Temple and Lehmann bounds for a power plus a logarithm in the s wave

In the continuum in three dimensions, H = −∇² + V(r) (ħ = 1, mass ½), with V(r) = ln r − 1/r. Bound the lowest level E with ℓ = 0, using N-term polynomials in r times r e^(−r) or in r² times r e^(−0.3r²) as reduced radial functions. Errors are relative to the kinetic energy.

Bounds are rounded outwards (lower ones down, upper ones up), and Temple's parameter ρ is rounded down. Errors and the gap come from the printed numbers.

Temple's bound, E ≥ ⟨H⟩ − σ²/(ρ − ⟨H⟩) with σ² = ⟨H²⟩ − ⟨H⟩², follows from (H − E)(H − ρ) ≥ 0. It needs a ρ above ⟨H⟩ and no higher than the rest of this sector's spectrum. Interval arithmetic shows V ≥ 1.862 − 3.37/r. That Coulomb potential, a constant plus −b/r with b = 3.37, adds −b²/(2n + 2)² to that constant for n nodes. It therefore has its second level at 1.862 − (3.37/4)² ≈ 1.1522, so take ρ = 1.15. For reference, node counting gives 0.21136611 < E < 0.21136612, with a kinetic energy near 0.995. The tables give the N-term Ritz upper bound, that state's variance and Temple bound, and Lehmann's lower bound. Brackets give errors from the middle of the node count's interval.

For u = r e^(−r), Hu/u = 1/r − 1 + ln r. ⟨1/r⟩ = 1 and ⟨ln r⟩ ≈ 0.229637, so ⟨H⟩ ≈ 0.229637. The square is 1/r² − 2/r + 1 + ln²(r) + 2 ln(r)/r − 2 ln r, so ⟨H²⟩ ≈ 2.00000 − 2.00000 + 1.00000 + 0.44767 − 0.54073 − 0.45927 ≈ 0.44767 and σ² ≈ 0.3949. Temple subtracts 0.3949/0.9204 ≈ 0.4291.
With u normalized and ru added, the matrices of 1, H and H² are S ≈ [[1, 1.5], [1.5, 3]], H ≈ [[0.229637, 0.344456], [0.344456, 1.93891]] and G ≈ [[0.447667, −0.828499], [−0.828499, 4.91709]]. From the unrounded entries, Ritz's equation is λ² − 2.12594λ + 0.435462 ≈ 0. Lehmann's bound, the best Temple bound in the span, is the root below ρ of det(G − ρH − λ(H − ρS)), here λ² − 11.9033λ + 1.95349 ≈ 0.
N | Ritz | its σ² | its Temple bound | Lehmann
1 | 0.230 (1.9%) | 0.395 | −0.200 (41%) | −0.200 (41%)
2 | 0.230 (1.9%) | 0.395 | −0.200 (41%) | 0.166 (4.6%)
3 | 0.2145 (0.31%) | 0.0745 | 0.134 (7.8%) | 0.197 (1.4%)
4 | 0.21155 (0.018%) | 0.00794 | 0.2030 (0.84%) | 0.2095 (0.19%)
6 | 0.2113684 (0.00023%) | 0.00109 | 0.2102 (0.12%) | 0.21093 (0.044%)
8 | 0.2113677 (0.00016%) | 0.000778 | 0.21053 (0.084%) | 0.21111 (0.026%)
At N = 8 (0.2 s), the Ritz state's innermost 1% of probability carries 97% of σ², and its outermost 1% carries under 1%. The node count's ρ = 1.45 would take Lehmann's bound to 0.21118 (0.019%).

For u = r e^(−0.3r²), Hu/u = −1/r + 1.8 − 0.36r² + ln r. ⟨1/r⟩ = 0.4√15/√π ≈ 0.874039, ⟨r²⟩ = 5/2 = 2.5 and ⟨ln r⟩ ≈ 0.273658, so ⟨H⟩ ≈ 0.299619. The square is 1/r² − 3.6/r + 3.24 + 0.72r − 1.296r² + 0.1296r⁴ + ln²(r) − 2 ln(r)/r + 3.6 ln r − 0.72r² ln r, so ⟨H²⟩ ≈ 1.2000 − 3.1465 + 3.2400 + 1.0488 − 3.2400 + 1.3500 + 0.3086 + 0.0580 + 0.9852 − 1.0926 ≈ 0.7115 and σ² ≈ 0.6217. Temple subtracts 0.6217/0.8504 ≈ 0.7311.
Adding r²u gives S ≈ [[1, 2.5], [2.5, 10.4167]], H ≈ [[0.299619, 0.810747], [0.810747, 10.4254]] and G ≈ [[0.711508, 1.15304], [1.15304, 22.2644]]. From the unrounded entries, Ritz's equation is λ² − 2.27824λ + 0.591920 ≈ 0. Lehmann's is λ² − 2.85626λ − 1.26597 ≈ 0.
N | Ritz | its σ² | its Temple bound | Lehmann
1 | 0.300 (8.9%) | 0.622 | −0.432 (65%) | −0.432 (65%)
2 | 0.300 (8.9%) | 0.6345 | −0.447 (66%) | −0.390 (60%)
3 | 0.2433 (3.2%) | 0.5064 | −0.316 (53%) | −0.170 (38%)
4 | 0.239 (2.8%) | 0.500 | −0.310 (52%) | −0.169 (38%)
6 | 0.226 (1.5%) | 0.434 | −0.244 (46%) | −0.102 (31%)
8 | 0.2206 (0.93%) | 0.389 | −0.198 (41%) | −0.070 (28%)
At N = 8 (1 s), the Ritz state's innermost 1% of probability carries 78% of σ², and its outermost 1% carries 1%.

With ρ = 1.15, the tables give at best 0.21111 ≤ E ≤ 0.2113677, a gap of 0.026%.